Gap between bands −2 and −1 in the continuum model of graphene twisted by 2°, with a sublattice mass

Write wave vectors in the basis of two unit moiré reciprocal vectors, the second 60° anticlockwise of the first, so that G has integer entries and K = (1/3, 1/3). In one valley and in meV, layer 1 has 600 σ·p + 10 σz with p = k + G + K, and layer 2 has 600 σ·p with p = k + G − K. Tunnelling from 2 to 1 is T = Σ (70 + 100 σ·n) exp(iq·r), over q = (−1/3, −1/3), (2/3, −1/3), (−1/3, 2/3), where n is q's direction turned anticlockwise by 90°. Number the bands in order as …, −1, 1, …, continuing from the bare cones. Bound Δ = min E₋₁(k) − max E₋₂(k).

Bounds, including those on ‖W‖ and |k| below, are rounded outwards (lower ones down, upper ones up). Percentages and bounds on Δ come from the printed numbers.

T is 70 times one sum of three phases on its diagonal, and 100 times two others off it, and the three sums' squared sizes add up to 9. So W, which is all of H but the kinetic term, has ‖W‖ ≤ 3√(70² + 100²) + 10 ≤ 377.

H has no lowest level, so a truncated matrix A gives no bound by itself. In the window |E| < 340, and for |k| ≤ 0.578, an omitted wave keeps a margin d = 600(|G ± K| − 0.578) − 377 − 340. If every d is positive, the omitted block of H − E has an inverse between ±1/d, even while W is being switched on. So by the Schur complement, with N states kept, bands −2 and −1 lie between levels N/2 − 1 and N/2 of A − R and the same levels of A + R, where R = Σ W|p⟩⟨p|W/d over the omitted states. A bound counts only if it falls inside the window. Where a coarse search puts the edges:

states | least d | E₋₂ at (1/6, 0), in A | certified | E₋₁ at Γ, in A | certified
24 | 600(√(7/3) − 0.578) − 717 ≈ −147 | −183.29 | no bound | −155.16 | no bound
48 | 600(√(13/3) − 0.578) − 717 ≈ 185 | −182.80 | [−183.11, −182.45] | −154.67 | [−154.98, −154.32]
108 | 600(√(25/3) − 0.578) − 717 ≈ 668 | −182.792 | [−182.793, −182.792] | −154.669 | [−154.669, −154.668]

In A, E₋₂ is too low with 24 or 48 states, and E₋₁ is too low with 24 states. Threefold rotations leave 1/3 of the zone, a polygon with corners Γ = (0, 0), M′ = (1/2, −1/2), M = (0, 1/2), K′ = (2/3, −1/3) and K = (1/3, 1/3).

k | bare cones | E₋₂ | E₋₁
Γ | −346, −346 | [−203.1, −203.0] | [−154.7, −154.6]
M′ | −173, −173 | [−234.1, −234.0] | [−67.0, −66.9]
K | −346, 0 | [−293.0, −292.8] | [−1.0, −0.9]
K′ | −346, 0 | [−292.9, −292.7] | [−6.9, −6.8]

A is affine in k. On a triangle, the top Ritz value of A + R in the centre's states up to band −2 is convex, and so greatest at a corner. Six triangles give E₋₂ ≤ −139.5:

corners | top Ritz value there
Γ, M, K | −139.5, −220.0, −256.5
Γ, (1/3, −1/6), (1/6, 1/6) | −184.8, −175.9, −176.0
Γ, M′, K′ | −139.5, −220.0, −256.3
(1/6, 1/6), (1/3, −1/6), (1/3, 1/12) | −197.1, −160.4, −200.1
(1/6, 1/6), (1/3, 1/12), K | −214.3, −202.8, −284.3
(1/3, −1/6), K′, K | −183.6, −264.9, −171.2

For E₋₁, add to A − R a large multiple of the projector on the centre's states up to band −2. By its rank, the least eigenvalue is still at most the level that bounds E₋₁. That is concave, and so least at a corner. Six triangles give E₋₁ ≥ −185.0:

corners | least eigenvalue there
Γ, M, (1/6, 1/6) | −183.2, −80.4, −87.4
Γ, (1/3, −1/6), K | −185.0, −156.0, −71.3
Γ, M′, (1/3, −1/6) | −183.2, −80.4, −87.5
(1/6, 1/6), M, K | −87.0, −84.9, −17.6
(1/3, −1/6), M′, K′ | −87.1, −84.9, −21.3
(1/3, −1/6), K′, K | −104.7, −47.8, −136.5

Conversely, E₋₂ ≥ −181.74948 at about (0.210, −0.0002), found by the bisection below, and E₋₁ ≤ −154.66869 at Γ, so Δ ≤ 27.08079. The slack is the distance to that, as a share of its size. Now bisect the worst cell repeatedly, each half keeping its parent's bound if that is better.

triangles | max E₋₂ ≤ | min E₋₁ ≥ | Δ ≥ | slack | time
6 + 6 | −139.5 | −185.0 | −45.5 | 268% | 0.2 s
24 + 24 | −175.9 | −160.0 | 15.9 | 41% | 1.1 s
100 + 100 | −181.701 | −154.669 | 27.032 | 0.18% | 4.9 s
400 + 100 | −181.74938 | −154.66877 | 27.08061 | 0.00066% | 12 s

So 27.08061 ≤ Δ ≤ 27.08079 meV. Discarding the cells whose bounds rule them out puts the maximum within 0.009 of (0.21, 0) and the minimum within 0.0012 of Γ, up to symmetry, so the gap is indirect.